Quantum energy of scalar vibrations on a three-dimensional net with coordination 4, 5 and 7 at T = 1/4

The infinite net has sites A, B and C in each cell (r₁,r₂,r₃). The bonds are A–B, A–B(0,−1,0), A–B(0,0,−1), A–C(1,−1,−1), B–C, B–C(1,0,0), B–C(0,−1,0), B–C(0,0,−1) and their translates, where a bare letter means cell 0. Each site has one displacement u, with mass 1. Bonds have energy ½κ(u − u′)², with κ = 1 on every bond. With ħ and Boltzmann's constant 1, bound W, the excess of the quantum over the classical mean energy per mode.

Bounds are rounded outwards (lower ones down, upper ones up), and the gaps between them come from the printed numbers.

W is the mean of g = T(y coth y − 1), y = 2√x, over the eigenvalues x = ω² of D, the matrix of force constants. As a sum of 2Tx/(x + ν²) over Matsubara frequencies ν, g(x) has derivatives of alternating sign. The absolute entries of D map the site weights (2, 4, 3) to (23, 46, 33), at most 23/2 times as much, so x ≤ 23/2.

Summing the squares in a row of Dᵏ gives the diagonal of D²ᵏ.
At A, D²: 4² + 4×1² = 20; D⁴: 20² + 3×11² + 9² + 3×2² + 16×1² = 872; D⁶: 122² + 3×105² + 69² + 2×32² + 31² + 5×16² + 4×15² + 6×14² + 12² + 2×4² + 3² + 19×2² + 20×1² = 59366.
At B, D²: 7² + 7×1² = 56; D⁴: 56² + 4×12² + 3×11² + 6×2² + 13×1² = 4112; D⁶: 473² + 3×122² + 120² + 3×105² + 2×37² + 4×36² + 4×19² + 2×17² + 2×16² + 2×15² + 2×13² + 12² + 5×4² + 5×3² + 22×2² + 21×1² = 327478.
At C, D²: 5² + 5×1² = 30; D⁴: 30² + 4×12² + 9² + 3×2² + 21×1² = 1590; D⁶: 207² + 3×122² + 120² + 69² + 2×32² + 31² + 6×17² + 9×16² + 2×15² + 2×14² + 2×13² + 3×4² + 4×3² + 17×2² + 19×1² = 115060.

For k = 0, 1, …, the moments mₖ = ⟨xᵏ⟩ begin 1, 16/3, 106/3, 802/3, 6574/3, 56566/3, 501904/3, 4547146/3. The means of (23/2 − x)xᵏ begin 37/6, 26, 139, 883, 6345, 49535.

A Gauss, Radau or Lobatto rule replaces the spectrum by a few weighted nodes with the same moments up to order K, fixing none, one or both ends of x's range as nodes. The others are the roots of a polynomial that is orthogonal under the weight which vanishes at those ends. The rule integrates a Hermite interpolant of g, whose remainder has one sign, so rules with a node at 0 give lower bounds and the others upper bounds.
K = 1: Lobatto gives (37/69) g(0) + (32/69) g(23/2), so W ≥ 0.670.
   Gauss gives g(16/3), so W ≤ 0.905.
K = 2: Radau gives (31/159) g(0) + (128/159) g(53/8), so W ≥ 0.834.
   Radau gives 0.8466 g(156/37) + (248/1617) g(23/2) ≈ 0.658 + 0.222, so W ≤ 0.880.
K = 3: Lobatto gives 0.1133 g(0) + 0.7903 g(139/26) + (133/1380) g(23/2) ≈ 0 + 0.716 + 0.139, so W ≥ 0.855.
   Gauss, from the roots of 31x² − 355x + 798, gives 0.5739 g(3.072) + 0.4261 g(8.380) ≈ 0.3604 + 0.5102, so W ≤ 0.871.
K = 4: Radau, from the roots of 133x² − 1681x + 4470, gives (34/745) g(0) + 0.6159 g(3.804) + 0.33848 g(8.8350) ≈ 0 + 0.4471 + 0.4184, so W ≥ 0.8655.
   Radau, from the roots of 1087x² − 10987x + 21822, gives 0.476775 g(2.71595) + 0.48162 g(7.3917) + 0.04160 g(23/2) ≈ 0.27475 + 0.53433 + 0.06014, so W ≤ 0.8693.
K = 5: Lobatto, from the roots of 3637x² − 42233x + 102266, gives 0.03242 g(0) + 0.55992 g(3.4414) + 0.384955 g(8.17069) + 0.022704 g(23/2) ≈ 0 + 0.38000 + 0.45396 + 0.03282, so W ≥ 0.8667.
   Gauss, from the roots of 18x³ − 293x² + 1355x − 1686, gives 0.2658 g(2.010) + 0.4729 g(5.062) + 0.2613 g(9.206) ≈ 0.1233 + 0.4139 + 0.3311, so W ≤ 0.8683.
K = 6: Radau, from the roots of 9554x³ − 175261x² + 968739x − 1558438, gives 0.0194314 g(0) + 0.416115 g(2.8496) + 0.349848 g(6.0804) + 0.214606 g(9.4142) ≈ 0 + 0.24801 + 0.34392 + 0.27558, so W ≥ 0.86751.
   Radau, from the roots of 28594x³ − 425107x² + 1744753x − 1868466, gives 0.1865671 g(1.682727) + 0.4935516 g(4.441871) + 0.30879628 g(8.7424027) + 0.01108506 g(23/2) ≈ 0.0757233 + 0.3969375 + 0.3793251 + 0.0160244, so W ≤ 0.86802.

Gaps are relative to the last row's midpoint, W ≈ 0.868, and some odd K are skipped.
K | W ≥ | W ≤ | gap/W
6 | 0.86751 | 0.86802 | 0.059%
7 | 0.86768 | 0.86789 | 0.024%
8 | 0.867775 | 0.867850 | 0.0086%
10 | 0.867809 | 0.867820 | 0.0013%
12 | 0.8678143 | 0.8678160 | 0.00020%
13 | 0.86781471 | 0.86781537 | 7.6×10⁻⁵%
These rules and 16 exact moments took 0.1 s. The Wigner–Kirkwood series begins 16/9 − 424/135 + 25664/2835 − 420736/14175 ≈ −21.99, with growing terms. At K = 8, knowing only x ≤ 23 gives W ≤ 0.867868, and having no ceiling W ≤ 0.867884, which multiply the gap by 1.2 and 1.5.

Taking diagonal elements on C alone, with moments 1, 5, 30, 207, 1590, 13183, …, bounds its kinetic energy per coordinate: 0.54504653 ≤ ⟨p²/2m⟩ ≤ 0.54504683, where classically it is 1/8.